Raising a lower bound a few operators at a time: 10 electrons in 8 orbitals of formyl chloride with its C–Cl bond stretched to 2.40 Å

Formyl chloride (CHClO, SMILES O=CCl), with its C–Cl bond stretched from 1.74 to 2.40 Å. It lies in the xy plane. Bond lengths in Å: O–C 1.18. We keep 10 electrons in 8 localized RHF/6-31G orbitals, and freeze the other 22. Filled in the mean field: 1 = σ(O–C), 2 = σ(C–Cl), 3 = πz(O–C), 4 = pz(Cl), 5 = p(Cl). Empty: 6 = πz*(O–C), 7 = σ*(O–C–Cl), 8 = σ*(O–C).

Let a_p and b_p remove an up and a down electron from orbital p, and E_pq = a_p†a_q + b_p†b_q. Then H = Σ h_pq E_pq + ½ Σ (pq|rs) (E_pq E_rs − δ_qr E_ps) is defined by these rounded integrals, with h_pq = h_qp and (pq|rs) = (qp|rs) = (rs|pq). Any others are set to zero. That can drop small repulsion integrals, apart from their mean field, which we add to h. With that and the rounding, this H is only a model of the active space. Energies are in millihartree.
h11 = −4861, h22 = −3569, h33 = −3670, h44 = −3327, h55 = −3330, h66 = −3324, h77 = −3475, h88 = −3100, h12 = 18, h15 = −19, h17 = 13, h18 = −139, h25 = 20, h27 = 43, h28 = 50, h34 = −2, h36 = −59, h58 = 2, h78 = −113
(11|11) = 915, (11|22) = 287, (11|33) = 644, (11|44) = 184, (11|55) = 183, (11|66) = 583, (11|77) = 476, (11|88) = 763, (22|22) = 448, (22|33) = 258, (22|44) = 394, (22|55) = 395, (22|66) = 302, (22|77) = 391, (22|88) = 297, (33|33) = 595, (33|44) = 176, (33|55) = 175, (33|66) = 532, (33|77) = 403, (33|88) = 581, (44|44) = 516, (44|55) = 461, (44|66) = 198, (44|77) = 295, (44|88) = 190, (55|55) = 519, (55|66) = 196, (55|77) = 295, (55|88) = 190, (66|66) = 559, (66|77) = 446, (66|88) = 564, (77|77) = 478, (77|88) = 473, (88|88) = 695
(12|12) = 6, (13|13) = 77, (16|16) = 28, (17|17) = 21, (18|18) = 171, (23|23) = 4, (24|24) = 23, (25|25) = 23, (26|26) = 10, (27|27) = 117, (28|28) = 10, (36|36) = 165, (37|37) = 11, (38|38) = 33, (45|45) = 28, (46|46) = 5, (47|47) = 9, (57|57) = 9, (67|67) = 22, (68|68) = 42, (78|78) = 35
(11|12) = −19, (11|15) = 10, (11|17) = 17, (11|18) = 100, (11|25) = −5, (11|27) = −132, (11|28) = −28, (11|34) = −6, (11|36) = 73, (11|46) = −27, (11|58) = 14, (11|78) = 11, (22|12) = 8, (22|17) = −12, (22|18) = −35, (22|27) = 29, (22|28) = 4, (22|34) = 4, (22|36) = −49, (22|46) = 8, (22|58) = −4, (22|78) = 9, (33|12) = −10, (33|15) = 6, (33|17) = 8, (33|18) = 83, (33|25) = −4, (33|27) = −101, (33|28) = −20, (33|34) = −7, (33|36) = 102, (33|46) = −25, (33|58) = 11, (33|78) = 9, (44|17) = −6, (44|18) = −13, (44|27) = 101, (44|28) = 6, (44|36) = −23, (44|46) = 29, (44|58) = −12, (44|78) = 8, (55|17) = −6, (55|18) = −13, (55|27) = 102, (55|28) = 6, (55|36) = −22, (55|46) = 24, (55|58) = −15, (55|78) = 8, (66|15) = 4, (66|18) = 4, (66|27) = −122, (66|28) = −11, (66|36) = −5, (66|46) = −25, (66|58) = 10, (77|12) = 6, (77|17) = −10, (77|18) = −30, (77|27) = −79, (77|28) = −7, (77|36) = −38, (77|46) = −9, (77|58) = 4, (77|78) = 7, (88|12) = −13, (88|15) = 7, (88|17) = 12, (88|18) = 61, (88|27) = −131, (88|28) = −20, (88|34) = −4, (88|36) = 40, (88|46) = −25, (88|58) = 13, (88|78) = 6
(12|17) = −9, (12|18) = −13, (12|27) = −4, (12|28) = −4, (12|36) = −10, (12|78) = 9, (13|16) = 8, (13|26) = −9, (13|38) = 9, (13|67) = 7, (13|68) = 50, (15|18) = 4, (16|23) = −4, (16|26) = 4, (16|38) = 29, (16|67) = −6, (16|68) = −4, (17|18) = 7, (17|28) = 7, (17|36) = 5, (17|78) = −11, (18|27) = 22, (18|28) = −11, (18|34) = −8, (18|36) = 128, (18|78) = 11, (23|26) = −6, (23|37) = −6, (23|38) = −4, (23|67) = 7, (24|47) = 13, (24|67) = 5, (25|57) = 14, (25|78) = −4, (26|37) = 7, (26|67) = −13, (26|68) = −7, (27|28) = 7, (27|36) = 23, (27|46) = 18, (27|58) = −9, (28|36) = −11, (28|78) = −17, (34|36) = −11, (36|78) = 12, (37|67) = −8, (67|68) = 6

E₀ is the lowest energy of this finite-basis H for 10 electrons with total spin 0. ⟨H⟩ is linear in the moments γ_pq = ⟨E_pq⟩ and Γ(pq|rs) = ⟨E_pq E_rs⟩ − δ_qr γ_ps, the spin-free one- and two-electron reduced density matrices (RDMs). As H is real, we can take the state to be real, with γ_pq = γ_qp and Γ(pq|rs) = Γ(rs|pq) = Γ(qp|sr). Minimizing ⟨H⟩ over all values of the moments that meet a chosen set of necessary conditions is a semidefinite program, and gives a lower bound (the variational 2-RDM method, or bootstrap).

Our operators are the excitations E_pq, the triplet excitations M_pq = √6 b_p†a_q, the singlet pairs S_pq = b_q a_p + b_p a_q, the triplet pairs T_pq = √6 a_q a_p, the hole pairs S† and T†, and c_p = √2 a_p and c†. The square roots only clear fractions. Averaging a state over all directions of its spin leaves γ and Γ unchanged, so we always do so, for trial states too. Then γ and Γ determine the averages of our operators' products. Normal ordering gives
⟨E_pq†E_rs⟩ = δ_pr γ_qs + Γ(qp|rs)
⟨M_pq†M_rs⟩ = 3δ_pr γ_qs − Γ(qp|rs) − 2Γ(qs|rp)
⟨S_pq†S_rs⟩ = Γ(pr|qs) + Γ(ps|qr)
For holes, add 2δ_pq w_rs + 2δ_rs w_pq − δ_ps w_rq − δ_rq w_ps to each Γ(pq|rs), where w = δ − γ.

The N-representability conditions that we impose are:
- Sum rules, two for the number of electrons and one for the total spin: Σ γ_pp = 10, Σ_r Γ(pq|rr) = 9γ_pq and Σ_r Γ(pr|rq) = −3γ_pq.
- Box bounds: 0 ≤ γ_pp ≤ 2, 0 ≤ Γ(pp|qq) ≤ 4, and any other γ is within ±1 and Γ within ±2.
- ⟨A†A⟩ ≥ 0 for each single operator A above.
- The square O†O has ⟨O†O⟩ ≥ 0 for every real combination O of the operators in a chosen basis, so that their moment matrix ⟨A†B⟩ is positive semidefinite. It has a block for each type of operator, and the constant 1 counts as type E. Complete blocks give the P (S, T), Q (S†, T†) and G (E, M) conditions.

This H is small enough to diagonalize, so we do that first. To make a trial state, we take the main kets of the exact lowest state, and optimize and round their amplitudes. This trial state, which we don't normalize, gives an upper bound. In its kets, pq creates the singlet pair a_p†b_q† + a_q†b_p†, and pp creates a_p†b_p†.
ψ = 500|11 22 33 44 55⟩ − 91|11 22 44 55 66⟩ − 78|11 33 44 55 77⟩ − 24|22 33 44 55 88⟩ − 19|11 22 36 44 55⟩ − 16|11 27 33 44 55⟩ − 15|18 22 36 44 55⟩ + 14|11 44 55 66 77⟩ + 11|13 22 44 55 68⟩ + 10|11 23 44 55 67⟩ − 10|11 27 33 46 55⟩ − 8|11 22 44 55 88⟩ + 7|22 44 55 66 88⟩ − 5|11 33 46 55 77⟩ − 5|18 22 44 55 66⟩ − 4|11 33 44 55 78⟩ + 4|11 36 44 55 77⟩ + 4|12 33 44 55 78⟩ − 4|22 33 44 55 66⟩ + 4|33 44 55 77 88⟩ − 3|11 22 33 46 55⟩ + 3|11 28 36 44 55⟩ − 3|22 33 44 55 77⟩ + 2|11 27 33 44 58⟩ − 2|12 33 44 55 88⟩ − 2|13 44 55 68 77⟩ − 2|17 22 36 44 55⟩ + 2|18 36 44 55 77⟩ + |18 27 36 44 55⟩ + |18 27 44 55 66⟩
Its energy is U ≈ −22296.072, and its correlation energy, counted from its first ket, is 81. The orbitals hold 1.99, 1.95, 1.92, 2.00, 2.00, 0.08, 0.05 and 0.01 electrons. By the gap we mean U minus the lower bound, and by a gain or loss a rise or fall of the lower bound. We also solve with complete blocks beforehand, and use that bound and E₀ to judge our progress and decide when to stop.

We start with the operators that come nearest to annihilating ψ, those whose ⟨A†A⟩ in ψ is under 0.1 times its average over all states with this number and spin:
Block E: all but the constant, E11, E22, E31, E32, E33, E34, E35, E36, E44, E55, E61, E62, E63, E64, E65, E71, E72, E73, E74, E75, E76, E81, E82, E83, E84, E85 and E86
Block M: all but M21, M23, M24, M25, M27, M31, M32, M34, M35, M36, M61, M62, M63, M64, M65, M67, M71, M72, M73, M74, M75, M76, M81, M82, M83, M84, M85, M86 and M87
Block S: all but S11, S12, S13, S14, S15, S22, S23, S24, S25, S33, S34, S35, S44, S45 and S55
Block S†: all but S22†, S26†, S28†, S33†, S37†, S38†, S66†, S67†, S68†, S77†, S78† and S88†
Block T: T17, T18, T27, T28, T36, T37, T38, T47, T48, T57, T58, T67, T68, T78
Block T†: all but T26†, T28†, T37†, T38†, T67†, T68† and T78†
Block c: c6, c7, c8
Block c†: c1†, c2†, c4†, c5†
The bound is then −26727.

At each step we look for single operators or small groups that would rule out the current minimizer, and shortlist them, mainly by cheap estimates that use ψ. We try each candidate by solving again, and keep the one that raises the bound most per operator. Those that we show or work through are picked afterwards: the winner, and a sample that favours large gains and violations. Choices are made before rounding, and ties or very near ties are broken arbitrarily. Gains, losses and computed bounds follow from the rounded gaps, so a very small gain or loss shows as zero. Moments, matrix entries, weights and other diagnostics are each rounded from unrounded values, so they can disagree in the last digits, or show as zero when small. Numbers are computed in floating point unless they are called proved. Proved bounds are rounded outwards, and the windows between them come from the printed numbers, as do percentages. By the minimizer we mean the optimal moments, taken near their analytic centre if they aren't unique.

In tables, O combines the new operators, and perhaps some already in the basis, so that its square has a negative average at the minimizer.

Steps 1 to 8, showing only what we keep:
step | gap | add | O | ⟨O†O⟩ | in ψ | gain
1 | 4431 | S33† | S33† + S36† | −8.8 | 0.09 | 696
2 | 3735 | E63, E81 | E28 − 0.9 E63 − 0.8 E81 | −7.7 | 2.8 | 1273
3 | 2462 | S22† | S22† + S27† | −9.2 | 0.06 | 607
4 | 1855 | E36 | E36 + 0.7 E27 − 0.7 E28 | −5.2 | 0.14 | 551
5 | 1304 | T38† | T13† − 0.9 T38† | −6.4 | 0.16 | 345
6 | 959 | E72 | E72 + 0.9 E28 − 0.9 E58 | −5.7 | 1.9 | 306
7 | 653 | E61 | E61 + 0.9 E16 + 0.9 E38 | −5.7 | 1.9 | 177
8 | 476 | S77† | S77† + 0.9 S11† + 0.9 S55† | −12 | 3.9 | 134

The dual solution is a certificate: it writes ⟨H⟩ as the bound plus nonnegative terms, such as weighted squares. A term's slack is its value in ψ, so the slacks add up to the gap and show where the bound, or ψ, falls short. In a tight certificate, an operator's square can therefore have a large weight only if the operator nearly annihilates ψ. A certificate's split into squares isn't unique, so squares that we quote in different places can come from different splits.

Step 9. The gap is 342. We try 28 candidates, and show 12.
Slack in each block or other part of the certificate, leaving out any that rounds to zero: box bounds 170, E 133, M 3, S 9, S† 18, T 1, T† 8.
Terms with most slack, taking at most one from each block: 33(2 + Γ(38|38)) has 65; the square of E18 + 0.74 E36 + 0.58 E63 + 0.3 E81 + … with weight 184 has 65.
(a) The minimizer has Γ(26|26) = −2 (0.00 in ψ; coefficient 10 in ⟨H⟩, counting every term with this moment), γ22 = 1.76, γ66 = 0.60, Γ(22|66) = 0.88 and Γ(26|62) = −0.48. For O = M26 − 0.8 M62,
⟨O†O⟩ = [3γ66 − 2Γ(22|66) − Γ(26|62)] + 0.64[3γ22 − 2Γ(22|66) − Γ(26|62)] + 4.8Γ(26|26) = 0.52 + 2.56 − 9.60 = −6.52, against 3.6 in ψ.
Adding M62 would constrain Γ(26|37) and Γ(26|26), whose box-bound terms have slack 27 + 20 = 47. It gains 25.
(b) The minimizer has Γ(26|37) = −2 (−0.04 in ψ; coefficient 14 in ⟨H⟩), Γ(22|33) = 2.83, Γ(23|32) = −1.25, Γ(27|36) = −0.14, Γ(66|77) = 0.43 and Γ(67|76) = −0.26. For O = S67 + 0.7 S23,
⟨O†O⟩ = [Γ(66|77) + Γ(67|76)] + 0.49[Γ(22|33) + Γ(23|32)] + 1.4[Γ(26|37) + Γ(27|36)] = 0.17 + 0.77 − 3.00 = −2.06, against 0.82 in ψ.
Adding S23 would constrain Γ(26|37), whose box-bound term has slack 27. It gains 37.
(c) The minimizer has Γ(28|28) = −2 (0.00 in ψ; coefficient 10 in ⟨H⟩), γ88 = 0.14, Γ(22|22) = 1.59 and Γ(88|88) = 0.04. For O = S22† + 0.7 S88†,
⟨O†O⟩ = [4 − 4γ22 + 2Γ(22|22)] + 0.49[4 − 4γ88 + 2Γ(88|88)] + 2.8Γ(28|28) = 0.14 + 1.72 − 5.60 = −3.74, against 2.0 in ψ.
Adding S88† would constrain Γ(38|38) and Γ(28|28), whose box-bound terms have slack 65 + 20 = 85. It gains 101.
Gains from other candidates: E73 → 30; E82 → 44; E83 → 66; M64 → 10; M83 → 65; S33 → 90; S26† → 29; S66† → 81; T13 and T16 → 8.
We keep S88†, which puts a singlet pair into σ*(O–C). The new certificate has S88† in the square of S11† + 0.45 S33† + 0.27 S36† + 0.2 S88† + …, with weight 91, and its cross terms with S88† supply all of the coefficient 33 of Γ(38|38) in ⟨H⟩.

Step 10. The gap is 241.4. We try 28 candidates, and show 10.
Terms with most slack: the square of E18 + 0.82 E36 + 0.63 E63 + 0.24 E81 + … with weight 158 has 57; 14(2 + Γ(17|28)) has 28.
(a) The minimizer has Γ(26|26) = −2 (0.00 in ψ; coefficient 10 in ⟨H⟩), γ22 = 1.78, γ66 = 0.55, Γ(22|66) = 0.87 and Γ(26|62) = −0.44. For O = M26 − 0.7 M62,
⟨O†O⟩ = [3γ66 − 2Γ(22|66) − Γ(26|62)] + 0.49[3γ22 − 2Γ(22|66) − Γ(26|62)] + 4.2Γ(26|26) = 0.35 + 1.98 − 8.40 = −6.07, against 2.8 in ψ.
Adding M62 gains 24.1.
(b) The minimizer has Γ(22|36) = 2 (−0.11 in ψ; coefficient −98 in ⟨H⟩), γ33 = 1.53, Γ(22|22) = 1.62, Γ(36|36) = −1.00 and Γ(36|63) = 0.14. For O = E36 + 0.8 E63 − 0.7 E22,
⟨O†O⟩ = [γ66 + Γ(36|63)] + 0.64[γ33 + Γ(36|63)] + 0.49[γ22 + Γ(22|22)] + 1.6Γ(36|36) − 2.52Γ(22|36) = 0.69 + 1.07 + 1.67 − 1.60 − 5.04 = −3.21, against 2.9 in ψ.
Adding E22 gains 24.9.
(c) The minimizer has Γ(46|46) = −2 (0.00 in ψ; coefficient 5 in ⟨H⟩), γ44 = 1.74, Γ(44|44) = 1.48 and Γ(66|66) = 0.24. For O = S44† + 0.8 S66†,
⟨O†O⟩ = [4 − 4γ44 + 2Γ(44|44)] + 0.64[4 − 4γ66 + 2Γ(66|66)] + 3.2Γ(46|46) = 0.00 + 1.46 − 6.40 = −4.94, against 2.4 in ψ.
Adding S66† gains 74.6.
Gains from other candidates: the constant → 13.8; E62 → 40.8; M63 → 15.2; S12 → 26.6; S22 → 22.5; S67† → 20.9; T37† and T67† → 13.7.
We keep S66†, which puts a singlet pair into πz*(O–C). To see why S33† and S66† go together, note that S33†|11 22 44 55 66⟩ = S66†|11 22 33 44 55⟩. These kets have amplitudes −91 and 500 in ψ, so they cancel in S33† + 0.18 S66†. Its square averages to 0.0022 in ψ, against 0.13 for S33† alone. The new certificate has S66† in the square of S33† + 0.39 S11† + 0.36 S36† + 0.26 S66† + …, with weight 59, and its cross terms with S66† supply 62 of the coefficient 165 of Γ(36|36) in ⟨H⟩.

Step 11. The gap is 166.8. We try 30 candidates, and show 11.
Slack by part: box bounds 55, E 77, M 4, S 5, S† 15, T 2, T† 9.
(a) The minimizer has Γ(17|28) = −2 (−0.01 in ψ; coefficient 14 in ⟨H⟩), Γ(11|22) = 3.58, Γ(12|21) = −1.79, Γ(18|27) = −0.05, Γ(77|88) = 0.14 and Γ(78|87) = −0.06. For O = S78 + 0.7 S12,
⟨O†O⟩ = [Γ(77|88) + Γ(78|87)] + 0.49[Γ(11|22) + Γ(12|21)] + 1.4[Γ(17|28) + Γ(18|27)] = 0.08 + 0.88 − 2.87 = −1.91, against 0.91 in ψ.
Adding S12 gains 25.9.
(b) The minimizer has γ22 = 1.86, γ88 = 0.11, Γ(11|88) = 0.02, Γ(18|81) = 0.00, Γ(22|77) = 0.34 and Γ(27|72) = −0.16. For O = M18 − 0.6 M72,
⟨O†O⟩ = [3γ88 − 2Γ(11|88) − Γ(18|81)] + 0.36[3γ22 − 2Γ(22|77) − Γ(27|72)] + 1.2[2Γ(17|28) + Γ(18|27)] = 0.29 + 1.82 − 4.86 = −2.75, against 2.1 in ψ.
Adding M72 gains 26.6.
(c) The minimizer has Γ(23|62) = 0.49 (0.05 in ψ; coefficient −12 in ⟨H⟩), γ66 = 0.39, Γ(22|22) = 1.78, Γ(22|36) = −0.22, Γ(33|66) = 0.21 and Γ(36|63) = 0.03. For O = M22 + 0.7 M36,
⟨O†O⟩ = [3γ22 − 3Γ(22|22)] + 0.49[3γ66 − 2Γ(33|66) − Γ(36|63)] − 1.4[Γ(22|36) + 2Γ(23|62)] = 0.24 + 0.35 − 1.06 = −0.47, against 0.12 in ψ.
Adding M36 gains 7.0.
Gains from other candidates: E71 → 26.0; E73 → 25.6; E82 → 24.6; M36 and M72 → 58.9; S13 → 27.2; S23 → 25.4; S68† → 24.4; S78† → 29.0.
We keep M36 and M72.

If a square averages to −v at the minimizer, forcing it up to zero should raise the bound by about kv²/2, where k is its stiffness. A new operator often gains more than that, since it allows other squares too. One extra solve gives the stiffness of every square: 1/k = gᵀ(∇²Φ)⁻¹g, where g is the gradient of that average with respect to the independent moments, and Φ = −μ Σ log det is the interior-point solver's barrier, summed over the blocks and scalar inequalities, at the central path's point with μ = gap/200. These estimates can be a poor guide, so we leave them out at steps where box bounds account for much of the gap.

Step 12. The gap is 107.9. We try 31 candidates, and show 12.
Terms with most slack: the square of E18 + 0.42 E36 + 0.33 E63 + 0.18 E88 + … with weight 320 has 27; the square of S18† − 0.94 S33† − 0.82 S11† + 0.55 S36† + … with weight 23 has 10.
(a) The minimizer has Γ(11|36) = −0.72 (−0.12 in ψ; coefficient 146 in ⟨H⟩). For A = E36, B = E18, C = E63 and D = E11,
⟨A†A⟩ = γ66 + Γ(36|63) = 0.365
⟨A†B⟩ = Γ(18|63) = 0.073, ⟨B†B⟩ = γ88 + Γ(18|81) = 0.10
⟨A†C⟩ = Γ(36|36) = −0.469, ⟨B†C⟩ = Γ(18|36) = −0.31, ⟨C†C⟩ = γ33 + Γ(36|63) = 1.65
⟨A†D⟩ = Γ(11|36) = −0.72, ⟨B†D⟩ = γ18 + Γ(11|18) = −0.08, ⟨C†D⟩ = Γ(11|36) = −0.72, ⟨D†D⟩ = γ11 + Γ(11|11) = 3.73
So O = A + 0.8B + 0.5C + 0.3D has ⟨O†O⟩ = −0.11, against 0.42 in ψ.
Adding E11 would give the enlarged matrix the lowest eigenvalue −0.17, whose eigenvector's square has stiffness 320, which suggests a gain of 4.6. It gains 10.0.
(b) The minimizer has Γ(18|43) = 0.32 (0.00 in ψ; coefficient −16 in ⟨H⟩) and Γ(13|48) = 0.30 (0.00 in ψ; coefficient 0 in ⟨H⟩). For A = S14† and B = S38†,
⟨A†A⟩ = 2 − γ11 − γ44 + Γ(11|44) + Γ(14|41) = 0.13
⟨A†B⟩ = Γ(13|48) + Γ(18|43) = 0.62, ⟨B†B⟩ = 2 − γ33 − γ88 + Γ(33|88) + Γ(38|83) = 0.32
So O = A − 0.9B has ⟨O†O⟩ = −0.73, against 0.055 in ψ.
Adding S38† would give eigenvalue −0.54 and stiffness 20, so we expect 2.9. It gains 25.5.
(c) The minimizer has Γ(16|38) = −0.45 (0.01 in ψ; coefficient 58 in ⟨H⟩), Γ(18|36) = −0.31 (−0.16 in ψ; coefficient 256 in ⟨H⟩), Γ(11|33) = 3.22, Γ(13|31) = −1.63, Γ(66|88) = 0.13 and Γ(68|86) = −0.08. For O = S68 + 0.4 S13,
⟨O†O⟩ = [Γ(66|88) + Γ(68|86)] + 0.16[Γ(11|33) + Γ(13|31)] + 0.8[Γ(16|38) + Γ(18|36)] = 0.05 + 0.25 − 0.61 = −0.31, against 0.20 in ψ.
Adding S13 would give eigenvalue −0.41 and stiffness 210, so we expect 18. It gains 23.8.
Gains from other candidates: E22 and E33 → 46.4; E31 → 15.0; E33 → 16.8; E55 → 7.6; E73 → 3.6; M23 → 9.7; M23, M73 and M74 → 17.7; M31 → 11.3; S33 → 7.4.
We keep S38†, which puts a singlet pair into πz(O–C) and σ*(O–C).

Step 13. The gap is 82.4. We try 29 candidates, and show 8.
The off-diagonal moments that lower the minimizer's energy most, relative to ψ, are Γ(11|36) = −0.47 (−0.12 in ψ; coefficient 146 in ⟨H⟩), Γ(33|36) = −0.27 (−0.07 in ψ; coefficient 204 in ⟨H⟩), Γ(18|36) = −0.31 (−0.16 in ψ; coefficient 256 in ⟨H⟩) and Γ(18|33) = −0.17 (0.01 in ψ; coefficient 166 in ⟨H⟩).
add | lowest eigenvector of the enlarged matrix | eigenvalue −v | eigenvector's square in ψ | k | kv²/2 | gain
E22, E33 | 0.5 E33 + 0.5 E36 − 0.4 E22 + 0.3 E66 + … | −0.32 | 0.056 | 130 | 6.7 | 23.4
E44 | 0.8 E36 + 0.3 E27 + 0.3 E63 + 0.1 E44 + … | −0.074 | 0.10 | 540 | 1.5 | 4.1
M63 | 0.6 M18 + 0.5 M36 + 0.3 M33 − 0.3 M63 + … | −0.49 | 0.36 | 40 | 4.8 | 16.3
M81 | 0.5 M18 + 0.5 M17 + 0.5 M36 − 0.2 M81 + … | −0.20 | 0.30 | 84 | 1.7 | 5.0
S13 | 0.9 S68 + 0.3 S13 + 0.2 S38 + 0.1 S37 + … | −0.23 | 0.14 | 370 | 10 | 14.6
S33 | 0.8 S66 + 0.4 S36 + 0.3 S88 + 0.3 S33 + … | −0.31 | 0.068 | 37 | 1.8 | 5.6
S67† | 0.8 S23† + 0.5 S24† + 0.3 S67† − 0.05 S13† + … | −0.19 | 0.13 | 64 | 1.2 | 3.0
S68† | 0.9 S13† + 0.3 S68† − 0.09 S23† + … | −0.21 | 0.13 | 54 | 1.2 | 18.5
We keep S68†, which puts a singlet pair into πz*(O–C) and σ*(O–C). Note that S13†|13 22 44 55 68⟩ = −2 S68†|11 22 33 44 55⟩ and S13†|18 22 36 44 55⟩ = S68†|11 22 33 44 55⟩. In ψ, |13 22 44 55 68⟩, |18 22 36 44 55⟩ and |11 22 33 44 55⟩ have amplitudes 11, −15 and 500, so they cancel in S13† + 0.074 S68†. Its square averages to 0.00050 in ψ, against 0.011 for S13† alone. The new certificate has S68† in the square of S13† + 0.21 S38† + 0.14 S68† + 0.09 S16† + …, with weight 212, and its cross terms with S68† supply all of the coefficient 58 of Γ(16|38) in ⟨H⟩.

Step 14. The gap is 63.9. We try 29 candidates, and show 10.
Slack by part: E 28, M 10, S 3, S† 16, T 1, T† 6.
Terms with most slack: the square of E18 + 0.52 E36 + 0.28 E88 + 0.27 E63 + … with weight 279 has 13; the square of S33† + 0.78 S11† + 0.46 S22† − 0.41 S36† + … with weight 40 has 8; the square of M36 − 0.99 M33 + 0.93 M18 + 0.82 M22 + … with weight 11 has 7.
(a) The minimizer has Γ(33|36) = −0.29 (−0.07 in ψ; coefficient 204 in ⟨H⟩), Γ(36|36) = −0.48 (−0.35 in ψ; coefficient 165 in ⟨H⟩), Γ(36|66) = −0.02 (0.01 in ψ; coefficient −10 in ⟨H⟩), Γ(33|33) = 1.75, Γ(33|66) = 0.08, Γ(36|63) = −0.01 and Γ(66|66) = 0.04. For O = S66 + 0.7 S36 + 0.4 S33,
⟨O†O⟩ = 2Γ(66|66) + 0.49[Γ(33|66) + Γ(36|63)] + 0.32Γ(33|33) + 2.8Γ(36|66) + 1.6Γ(36|36) + 1.12Γ(33|36) = 0.08 + 0.03 + 0.56 − 0.06 − 0.77 − 0.32 = −0.48, against 0.16 in ψ.
Adding S33 would give eigenvalue −0.34 and stiffness 70, so we expect 4.0. It gains 7.1.
(b) The minimizer has Γ(26|37) = −0.39 (−0.04 in ψ; coefficient 14 in ⟨H⟩) and Γ(36|36) = −0.48 (−0.35 in ψ; coefficient 165 in ⟨H⟩). For A = M36, B = M66, C = M63 and D = M72,
⟨A†A⟩ = 3γ66 − 2Γ(33|66) − Γ(36|63) = 0.51
⟨A†B⟩ = −3Γ(36|66) = 0.06, ⟨B†B⟩ = 3γ66 − 3Γ(66|66) = 0.55
⟨A†C⟩ = −3Γ(36|36) = 1.45, ⟨B†C⟩ = 3γ36 − 3Γ(36|66) = −0.60, ⟨C†C⟩ = 3γ33 − 2Γ(33|66) − Γ(36|63) = 5.23
⟨A†D⟩ = −2Γ(26|37) − Γ(27|36) = 0.98, ⟨B†D⟩ = −2Γ(26|67) − Γ(27|66) = −0.38, ⟨C†D⟩ = −2Γ(23|67) − Γ(27|63) = 0.23, ⟨D†D⟩ = 3γ22 − 2Γ(22|77) − Γ(27|72) = 5.46
So O = A − 0.5B − 0.3C − 0.2D has ⟨O†O⟩ = −0.21, against 0.27 in ψ.
Adding M63 would give eigenvalue −0.35 and stiffness 30, so we expect 1.8. It gains 6.8.
Gains from other candidates: the constant → 5.9; E11 → 7.1; E11 and E22 → 19.7; E22 and E33 → 24.3; E22 and E55 → 14.5; M81 → 1.4; S78† → 3.0; T26† → 4.8.
We keep E22 and E33. The sum E22 + E77 counts the electrons in σ(C–Cl) and σ*(O–C–Cl) together, and that number fluctuates much less than its parts: its variance is 0.0005 in ψ, against 0.10 for E22 alone. The new certificate has E22 in the square of E18 + 0.76 E36 + 0.51 E33 − 0.48 E22 − 0.31 E77 + …, with weight 71.

Step 15. The gap is 39.6. We try 30 candidates, and show 11.
Slack by part: E 14.9, M 9.9, S 2.6, S† 7.7, T 0.8, T† 3.7.
Terms with most slack: the square of M18 + 0.92 M36 + 0.73 M28 + 0.46 M11 + … with weight 12 has 8; the square of E46 − 0.5 E58 + 0.39 E27 + 0.38 E72 + … with weight 48 has 8.
(a) The minimizer has γ66 = 0.1466 (0.08 in ψ), Γ(66|77) = 0.144 (0.01 in ψ), γ33 = 1.8875, γ77 = 0.105, Γ(33|33) = 1.873, Γ(33|66) = 0.0754, Γ(33|77) = 0.108, Γ(66|66) = 0.066 and Γ(77|77) = 0.10. For O = E66 + 0.8 E33 − 0.3 E77 − 1.6,
⟨O†O⟩ = [γ66 + Γ(66|66)] + 0.64[γ33 + Γ(33|33)] + 0.09[γ77 + Γ(77|77)] + 2.56 + 1.6Γ(33|66) − 0.6Γ(66|77) − 3.2γ66 − 0.48Γ(33|77) − 2.56γ33 + 0.96γ77 = 5.198 (diagonal) − 5.218 (cross terms) = −0.020, against 0.016 in ψ.
Adding the constant would give eigenvalue −0.013 and stiffness 4700, so we expect 0.4. It gains 1.9.
(b) The minimizer has Γ(27|46) = −0.50 (−0.07 in ψ; coefficient 36 in ⟨H⟩), γ44 = 1.92, Γ(27|72) = −0.05 and Γ(46|64) = 0.00. For O = E27 + 0.3 E64,
⟨O†O⟩ = [γ77 + Γ(27|72)] + 0.09[γ44 + Γ(46|64)] + 0.6Γ(27|46) = 0.055 + 0.173 − 0.300 = −0.072, against 0.18 in ψ.
Adding E64 would give eigenvalue −0.12 and stiffness 420, so we expect 3.0. It gains 6.7.
(c) The minimizer has Γ(26|37) = −0.56 (−0.04 in ψ; coefficient 14 in ⟨H⟩), Γ(22|33) = 3.70, Γ(23|32) = −1.85, Γ(27|36) = −0.08 and Γ(67|76) = −0.07. For O = S67 + 0.3 S23,
⟨O†O⟩ = [Γ(66|77) + Γ(67|76)] + 0.09[Γ(22|33) + Γ(23|32)] + 0.6[Γ(26|37) + Γ(27|36)] = 0.074 + 0.167 − 0.384 = −0.143, against 0.13 in ψ.
Adding S23 would give eigenvalue −0.15 and stiffness 120, so we expect 1.4. It gains 2.2.
Gains from other candidates: E11 → 1.9; E55 → 1.4; E73 → 2.7; M27 → 2.4; M27 and M63 → 8.0; M62, M67 and M76 → 0.9; M63 → 4.7; S67† → 5.1.
We keep E64, which moves an electron from pz(Cl) to πz*(O–C). The new certificate has E64 in the square of E27 − 0.2 E88 + 0.17 E72 + 0.08 E64 + …, with weight 150, and its cross terms with E64 supply 25 of the coefficient 36 of Γ(27|46) in ⟨H⟩.

Step 16. The gap is 32.9. We try 26 candidates, and show 9.
(a) The minimizer has Γ(26|37) = −0.59 (−0.04 in ψ; coefficient 14 in ⟨H⟩). For A = M27, B = M36, C = M63 and D = M72,
⟨A†A⟩ = 3γ77 − 2Γ(22|77) − Γ(27|72) = 0.16
⟨A†B⟩ = −2Γ(23|67) − Γ(27|63) = 0.06, ⟨B†B⟩ = 3γ66 − 2Γ(33|66) − Γ(36|63) = 0.33
⟨A†C⟩ = −2Γ(26|37) − Γ(27|36) = 1.25, ⟨B†C⟩ = −3Γ(36|36) = 1.21, ⟨C†C⟩ = 3γ33 − 2Γ(33|66) − Γ(36|63) = 5.62
⟨A†D⟩ = −3Γ(27|27) = 0.95, ⟨B†D⟩ = −2Γ(26|37) − Γ(27|36) = 1.25, ⟨C†D⟩ = −2Γ(23|67) − Γ(27|63) = 0.06, ⟨D†D⟩ = 3γ22 − 2Γ(22|77) − Γ(27|72) = 5.72
So O = A + 0.9B − 0.4C − 0.3D has ⟨O†O⟩ = −1.2, against 0.38 in ψ.
Adding M27 and M63 would give eigenvalue −0.60 and stiffness 20, so we expect 3.6. They gain 7.0, and separately they gain 2.3 and 4.5.
(b) The minimizer has Γ(26|37) = −0.59 (−0.04 in ψ; coefficient 14 in ⟨H⟩). For A = M36, B = M63 and C = M72,
⟨A†A⟩ = 3γ66 − 2Γ(33|66) − Γ(36|63) = 0.33
⟨A†B⟩ = −3Γ(36|36) = 1.21, ⟨B†B⟩ = 3γ33 − 2Γ(33|66) − Γ(36|63) = 5.62
⟨A†C⟩ = −2Γ(26|37) − Γ(27|36) = 1.25, ⟨B†C⟩ = −2Γ(23|67) − Γ(27|63) = 0.06, ⟨C†C⟩ = 3γ22 − 2Γ(22|77) − Γ(27|72) = 5.72
So O = A − 0.2B − 0.2C has ⟨O†O⟩ = −0.20, against 0.20 in ψ.
Adding M63 would give eigenvalue −0.23 and stiffness 130, so we expect 3.4. It gains 4.5.
Gains from other candidates: E31 → 1.9; E62 → 3.3; E73 → 2.8; E82 → 2.0; S23 → 2.6; S67† → 3.7; S78† → 2.7.
We keep M63, which moves an electron from πz(O–C) to πz*(O–C) and flips its spin. Note that M36|11 22 44 55 66⟩ = −M63|11 22 33 44 55⟩. These kets have amplitudes −91 and 500 in ψ, so they cancel in M36 − 0.18 M63. Its square averages to 0.0071 in ψ, against 0.20 for M36 alone. The new certificate has M63 in the square of M36 + 0.9 M11 + 0.88 M33 − 0.24 M63 + …, with weight 20, and its cross terms with M63 supply 29 of the coefficient 165 of Γ(36|36) in ⟨H⟩.

Step 17. The gap is 28.38. We try 26 candidates, and show 9.
Terms with most slack: the square of M18 + 0.85 M36 + 0.8 M33 + 0.79 M11 + … with weight 18 has 4.1; the square of S11† + 0.85 S33† + 0.44 S36† + 0.42 S18† + … with weight 70 has 3.5; the square of E18 + 0.44 E36 + 0.19 E63 + 0.13 E27 + … with weight 409 has 3.1.
(a) The minimizer has Γ(17|28) = −0.26 (−0.01 in ψ; coefficient 14 in ⟨H⟩) and Γ(22|77) = 0.06 (0.01 in ψ). For A = M27, B = M18, C = M72 and D = M81,
⟨A†A⟩ = 3γ77 − 2Γ(22|77) − Γ(27|72) = 0.17
⟨A†B⟩ = −2Γ(12|78) − Γ(18|72) = 0.02, ⟨B†B⟩ = 3γ88 − 2Γ(11|88) − Γ(18|81) = 0.06
⟨A†C⟩ = −3Γ(27|27) = 0.96, ⟨B†C⟩ = −2Γ(17|28) − Γ(18|27) = 0.54, ⟨C†C⟩ = 3γ22 − 2Γ(22|77) − Γ(27|72) = 5.70
⟨A†D⟩ = −2Γ(17|28) − Γ(18|27) = 0.54, ⟨B†D⟩ = −3Γ(18|18) = 0.43, ⟨C†D⟩ = −2Γ(12|78) − Γ(18|72) = 0.02, ⟨D†D⟩ = 3γ11 − 2Γ(11|88) − Γ(18|81) = 5.90
So O = A + 0.9B − 0.2C − 0.2D has ⟨O†O⟩ = −0.23, against 0.15 in ψ.
Adding M27 and M81 would give eigenvalue −0.23 and stiffness 100, so we expect 2.6. They gain 4.11, and separately they gain 2.44 and 1.72.
(b) The minimizer has Γ(17|18) = −0.15 (0.00 in ψ; coefficient 14 in ⟨H⟩) and Γ(17|28) = −0.26 (−0.01 in ψ; coefficient 14 in ⟨H⟩). For A = S11†, B = S12† and C = S78†,
⟨A†A⟩ = 4 − 4γ11 + 2Γ(11|11) = 0.03
⟨A†B⟩ = −2γ12 + 2Γ(11|12) = 0.001, ⟨B†B⟩ = 2 − γ11 − γ22 + Γ(11|22) + Γ(12|21) = 0.02
⟨A†C⟩ = 2Γ(17|18) = −0.31, ⟨B†C⟩ = Γ(17|28) + Γ(18|27) = −0.28, ⟨C†C⟩ = 2 − γ77 − γ88 + Γ(77|88) + Γ(78|87) = 1.90
So O = A + B + 0.3C has ⟨O†O⟩ = −0.13, against 0.16 in ψ.
Adding S78† would give eigenvalue −0.10 and stiffness 67, so we expect 0.34. It gains 2.73.
Gains from other candidates: E55 → 0.75; E71 → 2.28; E82 → 2.11; M27 → 2.44; M71 → 1.08; M81 → 1.72; S11 → 1.31.
We keep S78†, which puts a singlet pair into σ*(O–C–Cl) and σ*(O–C).

Step 18. The gap is 25.65. We try 29 candidates, and show 10.
Slack by part: E 7.3, M 4.5, S 2.6, S† 7.2, T 0.9, T† 3.2.
Off the diagonal, the energy is lowered most by Γ(18|36) = −0.20 (−0.16 in ψ; coefficient 256 in ⟨H⟩), Γ(18|18) = −0.15 (−0.10 in ψ; coefficient 171 in ⟨H⟩) and Γ(11|46) = 0.11 (−0.01 in ψ; coefficient −54 in ⟨H⟩).
add | eigenvector | −v | in ψ | k | kv²/2 | gain
E11 | 0.5 E11 − 0.4 E46 + 0.3 E88 − 0.3 E22 + … | −0.042 | 0.017 | 1100 | 1.0 | 2.91
E32 | 0.7 E67 + 0.6 E32 + 0.2 E42 + 0.2 E47 + … | −0.048 | 0.028 | 140 | 0.16 | 0.54
E55 | 0.5 E55 − 0.5 E66 − 0.4 E33 − 0.3 E46 + … | −0.024 | 0.0095 | 670 | 0.19 | 0.81
E62 | 0.9 E37 + 0.3 E16 − 0.2 E47 + 0.1 E62 + … | −0.032 | 0.044 | 370 | 0.19 | 0.52
E85 | 0.9 E27 − 0.2 E88 − 0.1 E46 − 0.1 E85 + … | −0.018 | 0.021 | 1800 | 0.29 | 1.18
M23, M61, M83 | 0.8 M38 + 0.5 M16 + 0.1 M23 + 0.1 M48 + … | −0.042 | 0.029 | 150 | 0.13 | 0.46
M27 | 0.8 M27 + 0.4 M18 + 0.2 M36 − 0.2 M72 + … | −0.12 | 0.064 | 97 | 0.70 | 1.53
S33 | 0.7 S88 + 0.6 S66 + 0.3 S77 + 0.2 S33 + … | −0.11 | 0.027 | 310 | 1.9 | 2.12
S67† | 0.9 S23† + 0.4 S13† + 0.2 S67† + 0.2 S24† + … | −0.085 | 0.054 | 180 | 0.65 | 1.71
T78† | 0.9 T25† + 0.3 T17† − 0.2 T12† − 0.07 T78† + … | −0.028 | 0.029 | 940 | 0.37 | 1.24
We keep E11, which counts the electrons in σ(O–C). The sum E11 + E88 counts the electrons in σ(O–C) and σ*(O–C) together, and that number fluctuates much less than its parts: its variance is 0.0017 in ψ, against 0.018 for E11 alone. The new certificate has E11 in the square of E27 − 0.95 E88 − 0.88 E11 + 0.2 E72 + …, with weight 32, and its cross terms with E11 supply −68 of the coefficient −264 of Γ(11|27) in ⟨H⟩.

Step 19. The gap is 22.74. We try 28 candidates, and show 9.
add | eigenvector | −v | in ψ | k | kv²/2 | gain
1 | 0.3 E36 + 0.3 E33 + 0.3 E88 − 0.6 + … | −0.0044 | 0.0021 | 65000 | 0.63 | 2.88
E62 | 0.9 E37 + 0.3 E16 + 0.2 E42 + 0.1 E62 + … | −0.030 | 0.042 | 390 | 0.18 | 0.49
E71 | 0.9 E28 − 0.2 E78 + 0.2 E36 + 0.08 E71 + … | −0.013 | 0.014 | 990 | 0.08 | 0.47
E75 | E28 − 0.2 E36 + 0.1 E18 + 0.08 E75 + … | −0.013 | 0.016 | 970 | 0.08 | 0.34
E76 | 0.7 E76 + 0.6 E23 + 0.3 E67 + 0.2 E13 + … | −0.074 | 0.033 | 39 | 0.11 | 1.04
M23, M24, M73 | 0.7 M26 + 0.5 M16 + 0.3 M48 − 0.2 M24 + … | −0.047 | 0.043 | 30 | 0.03 | 0.18
M27 | 0.8 M27 + 0.4 M18 − 0.2 M43 + 0.2 M17 + … | −0.10 | 0.059 | 86 | 0.43 | 1.11
S33 | 0.7 S66 + 0.7 S88 + 0.3 S77 + 0.2 S33 + … | −0.11 | 0.025 | 300 | 1.8 | 1.98
S67† | 0.8 S23† + 0.5 S13† + 0.2 S24† + 0.2 S67† + … | −0.083 | 0.056 | 220 | 0.76 | 1.29
We keep the constant.

Step 20. The gap is 19.86. We try 29 candidates, and show 9.
Terms with most slack: the square of S11† + 0.95 S33† + 0.61 S36† + 0.44 S22† + … with weight 62 has 3.3; the square of M11 + 0.63 M36 + 0.57 M33 + 0.42 M88 + … with weight 51 has 2.3.
add | eigenvector | −v | in ψ | k | kv²/2 | gain
E31 | 0.7 E68 + 0.5 E31 + 0.3 E67 + 0.3 E42 + … | −0.020 | 0.0086 | 7.5 | <0.01 | 1.26
E32 | 0.7 E67 + 0.6 E32 + 0.2 E42 − 0.2 E37 + … | −0.043 | 0.030 | 330 | 0.31 | 0.52
E75 | E28 + 0.2 E57 + 0.1 E18 + 0.06 E75 + … | −0.0067 | 0.0091 | 2300 | 0.05 | 0.19
M27 | 0.8 M27 + 0.4 M18 + 0.3 M36 − 0.2 M28 + … | −0.10 | 0.053 | 110 | 0.55 | 1.32
M81 | 0.9 M18 + 0.4 M36 + 0.2 M17 − 0.07 M81 + … | −0.029 | 0.031 | 1300 | 0.55 | 1.28
S33 | 0.7 S88 + 0.6 S66 + 0.3 S77 + 0.2 S33 + … | −0.11 | 0.028 | 310 | 1.9 | 2.22
S67† | 0.8 S23† + 0.4 S13† + 0.2 S24† + 0.2 S67† + … | −0.073 | 0.047 | 220 | 0.59 | 1.14
T16, T26 | 0.9 T38 + 0.3 T16 − 0.2 T26 + 0.2 T68 + … | −0.0087 | 0.013 | 1400 | 0.05 | 0.10
T26† | 0.6 T16† − 0.5 T47† − 0.5 T24† − 0.4 T26† + … | −0.017 | 0.013 | 660 | 0.10 | 0.26
We keep S33, which takes a singlet pair from πz(O–C). Note that S66|11 22 44 55 66⟩ = S33|11 22 33 44 55⟩. These kets have amplitudes −91 and 500 in ψ, so they cancel in S66 + 0.18 S33. Its square averages to 0.0017 in ψ, against 0.13 for S66 alone. The new certificate has S33 in the square of S88 − 0.48 S27 + 0.46 S66 + 0.15 S33 + …, with weight 25, and its cross terms with S33 supply 15 of the coefficient 33 of Γ(38|38) in ⟨H⟩.

Steps 21 to 27, showing only what we keep:
step | gap | add | O | ⟨O†O⟩ | in ψ | gain
21 | 17.64 | E31 | E68 + 0.5 E31 | −0.015 | 0.0025 | 1.66
22 | 15.98 | M81 | M18 + 0.7 M36 − 0.2 M63 − 0.1 M72 − 0.1 M81 | −0.038 | 0.062 | 1.91
23 | 14.07 | S11 | S88 + 0.06 S11 + 0.06 S33 | −0.012 | 0.0084 | 1.12
24 | 12.95 | M27 | M27 + 0.6 M18 − 0.2 M72 − 0.1 M63 | −0.053 | 0.046 | 0.81
25 | 12.14 | S22 | S66 + 0.9 S77 + 0.2 S22 + 0.2 S33 | −0.064 | 0.018 | 0.80
26 | 11.34 | E86 | E13 − 0.8 E68 + 0.6 E86 − 0.4 E31 | −0.016 | 0.0037 | 0.62
27 | 10.72 | E62 | E16 + 0.4 E37 + 0.1 E62 | −0.0094 | 0.017 | 0.62

With 30 operators added, the bound is −22306.17 and the gap is 10.10. We stop here to keep the program small.

To judge what completing one block would gain, we can add up kv²/2 over the negative eigenvectors that it would have at the last minimizer:
block | lowest eigenvalue | Σ kv²/2 | gain
E | −0.048 | 0.12 | 2.43
M | −0.031 | 0.02 | 1.30
S | −0.0079 | 0.05 | 0.16
S† | −0.026 | 0.03 | 0.55
T | −0.0011 | 0.01 | 0.04
T† | −0.029 | 0.15 | 1.39
Completing every block, which gives all of P, Q and G, would leave a gap of 6.11. Adding the T1 and T2 conditions as well, ⟨O†O + OO†⟩ ≥ 0 for every cubic O, would leave 0.938.

The sum-of-squares certificate for the conditions that we chose, rounded to rational numbers and verified in exact arithmetic, proves E₀ ≥ −22306.18. These are some of its main squares:
weight | operator | slack
647 | E18 + 0.23 E36 + 0.15 E88 − 0.45 + … | 0.6
319 | E11 + 0.92 E88 + 0.55 E33 − 3.37 + … | 0.7
157 | E36 + 0.19 E27 + 0.18 E63 + 0.16 + … | 0.6
85 | M18 + 0.32 M36 − 0.23 M28 + 0.11 M17 + … | 0.3
77 | E27 − 0.58 E66 − 0.49 E33 + 1.26 + … | 0.5
37 | M27 + 0.31 M77 − 0.19 M36 − 0.17 M22 + … | 0.3
Since E18 puts an electron into the nearly full σ(O–C), it nearly annihilates ψ, and its square averages to only 0.018 there.

With the trial state, we have proved −22306.18 ≤ E₀ ≤ −22296.07, a window of 10.11, or 12% of ψ's correlation energy. Our earlier diagonalization gave E₀ ≈ −22296.87, so the lower bound is off by 9.31 and the upper by 0.80.